Bounds on the spin states of a triangle of two-orbital ions with four electrons

The cluster has six orbitals and four electrons, with model parameters in eV:
- ions A, B and C: orbitals a and b at ε = 0; U = 2, J = 0.3
Each atom has Σ εᵢnᵢ + U Σ nᵢ↑nᵢ↓, plus Kanamori's (U − 5J/2)nᵢnⱼ − 2J Sᵢ·Sⱼ + J(c†ᵢ↑c†ᵢ↓cⱼ↓cⱼ↑ + h.c.) for each pair of its orbitals. The hopping −t Σσ (c†ᵢσ cⱼσ + h.c.) has t = 0.2 for A(a)–B(a), B(a)–C(a) and A(a)–C(a); t = 0.1 for A(b)–B(b), B(b)–C(b) and A(b)–C(b).

E(S) is this finite model's lowest energy with total spin S, measured from 1.1 eV, the rounded minimum without hopping. Which spin is lowest, and how much of the Hilbert space does a proof need?

Bounds are rounded outwards (lower ones down, upper ones up, after a tiny safety margin that can shift even round values). Unless stated otherwise, differences and percentages come from the printed numbers.

Write n(s) for an atom with n electrons and spin s. The atomic multiplets used below are
- A, B and C: 0(0) at 0; 1(1/2) at 0; 2(1) at 1.1; 2(0) at 1.7 and 2.3; 3(1/2) at 4.5; 4(0) at 9

Sort the states of spin S into classes by the multiplet on each atom, merging classes that differ by a symmetry of the bond pattern. If a state's parts have lengths xₖ, then ⟨H⟩ ≥ Σ fₖxₖ² − 2Σ τₖₗxₖxₗ, where fₖ is class k's atomic energy and τₖₗ, for l < k, is the norm of the hopping between two classes. So this comparison matrix's lowest eigenvalue bounds E(S) from below. H also conserves the parity of the electron count in each of {A(a), B(a), C(a)} and {A(b), B(b), C(b)}, so each parity sector can have its own matrix, and E(S) is at least the least of their bounds. Numerically a lowest state lies in (even, even) for S = 0 and 1 and (odd, odd) for S = 2. There the matrix has nine classes for S = 0, six classes for S = 1 and one class for S = 2. Hopping within a class lowers f by the amount shown.

class | A B C | f | τ to earlier rows, S = 0 | τ to earlier rows, S = 1 | τ to earlier rows, S = 2 | x² at the bound, S = 0 | true weight
1 | 2(1) 1(1/2) 1(1/2) | 0 | 0.150 within | 0.235 within | 0.400 within | 0.674 | 0.747
2 | 2(0) 1(1/2) 1(1/2) | 0.6 | 0.377 to 1, 0.150 within | 0.295 to 1, 0.300 within | no such state | 0.187 | 0.138
3 | 2(1) 2(1) 0(0) | 1.1 | 0.424 to 1 | 0.374 to 1 | no such state | 0.056 | 0.064
4 | 2(0) 1(1/2) 1(1/2) | 1.2 | 0.274 to 1, 0.224 to 2, 0.100 within | 0.249 to 1, 0.224 to 2, 0.200 within | no such state | 0.052 | 0.032
5 | 2(1) 2(0) 0(0) | 1.7 | no such state | 0.300 to 1, 0.300 to 2 | no such state | – | –
6 | 2(0) 2(0) 0(0) | 2.3 | 0.447 to 2 | no such state | no such state | 0.007 | 0.004
7 | 2(0) 2(0) 0(0) | 2.9 | 0.316 to 2, 0.316 to 4 | no such state | no such state | 0.005 | <10⁻⁵
8 | 3(1/2) 1(1/2) 0(0) | 3.4 | 0.274 to 1, 0.224 to 2, 0.387 to 3, 0.200 to 4, 0.300 to 6, 0.316 to 7, 0.200 within | 0.249 to 1, 0.224 to 2, 0.316 to 3, 0.200 to 4, 0.316 to 5, 0.200 within | no such state | 0.018 | 0.014
9 | 2(0) 2(0) 0(0) | 3.5 | 0.447 to 4, 0.224 to 8 | no such state | no such state | 0.001 | 0.0005
10 | 4(0) 0(0) 0(0) | 7.9 | 0.447 to 8 | no such state | no such state | 0.00005 | 0.00003

With their entries unrounded, the matrices' lowest eigenvalues are at least −0.593, −0.626 and −0.401. Next, keep all states below a cut in f. Alone they give an upper bound. Keeping their coupling to the rest, whose own block is replaced by floors from its comparison matrix, gives a lower bound. For S = 0 the cuts keep 36, 75 and 102 of 105 states. The last row is a verified diagonalization, and the others took 0.2 s in all.

method | E(0) | E(1) | E(2)
classes by charge alone | ≥ −0.640 | ≥ −0.575 | ≥ −0.512
classes by multiplet | ≥ −0.613 | ≥ −0.743 | ≥ −0.512
classes by multiplet and parity | ≥ −0.593 | ≥ −0.654 | ≥ −0.419
cut at 1 eV | [−0.576, −0.310] | [−0.448, −0.356] | [−0.401, −0.399]
cut at 3 eV | [−0.534, −0.476] | [−0.433, −0.399] | [−0.401, −0.399]
cut at 6 eV | [−0.531, −0.530] | [−0.431, −0.430] | [−0.401, −0.399]
all states | [−0.5308, −0.5307] | [−0.4310, −0.4309] | [−0.4001, −0.3999]

For S = 0 the multiplet bound in the sector shown misses the last row's upper end by 0.0623 eV, or 12% of |E(0)|, which measures the gain from hopping. Making the true state's couplings between classes all negative accounts for <0.1% of the unrounded slack; that part is interference around loops of classes. Finer classes needn't help: for S = 1, splitting the charge classes by multiplet lowers the bound. The ground state is a singlet, and the triplet is 99.7 to 99.9 meV higher. Given its upper bound, the rows down to the cut at 1 eV already exclude the other spins shown. Comparing the bounds by multiplet and parity with each other would wrongly favour S = 1.

With every hopping scaled, the bound by multiplet and parity and a numerical eigenvector give these brackets.

factor | E(0) | E(1) | E(2) | width/|E(0)|
0.25 | [−0.0687, −0.0673] | [−0.098, −0.081] | [−0.10001, −0.09999] | 2.1%
0.5 | [−0.198, −0.187] | [−0.244, −0.174] | [−0.20001, −0.19999] | 5.9%
1.5 | [−1.102, −0.953] | [−1.159, −0.754] | [−0.678, −0.599] | 16%
2 | [−1.677, −1.422] | [−1.714, −1.113] | [−0.952, −0.799] | 18%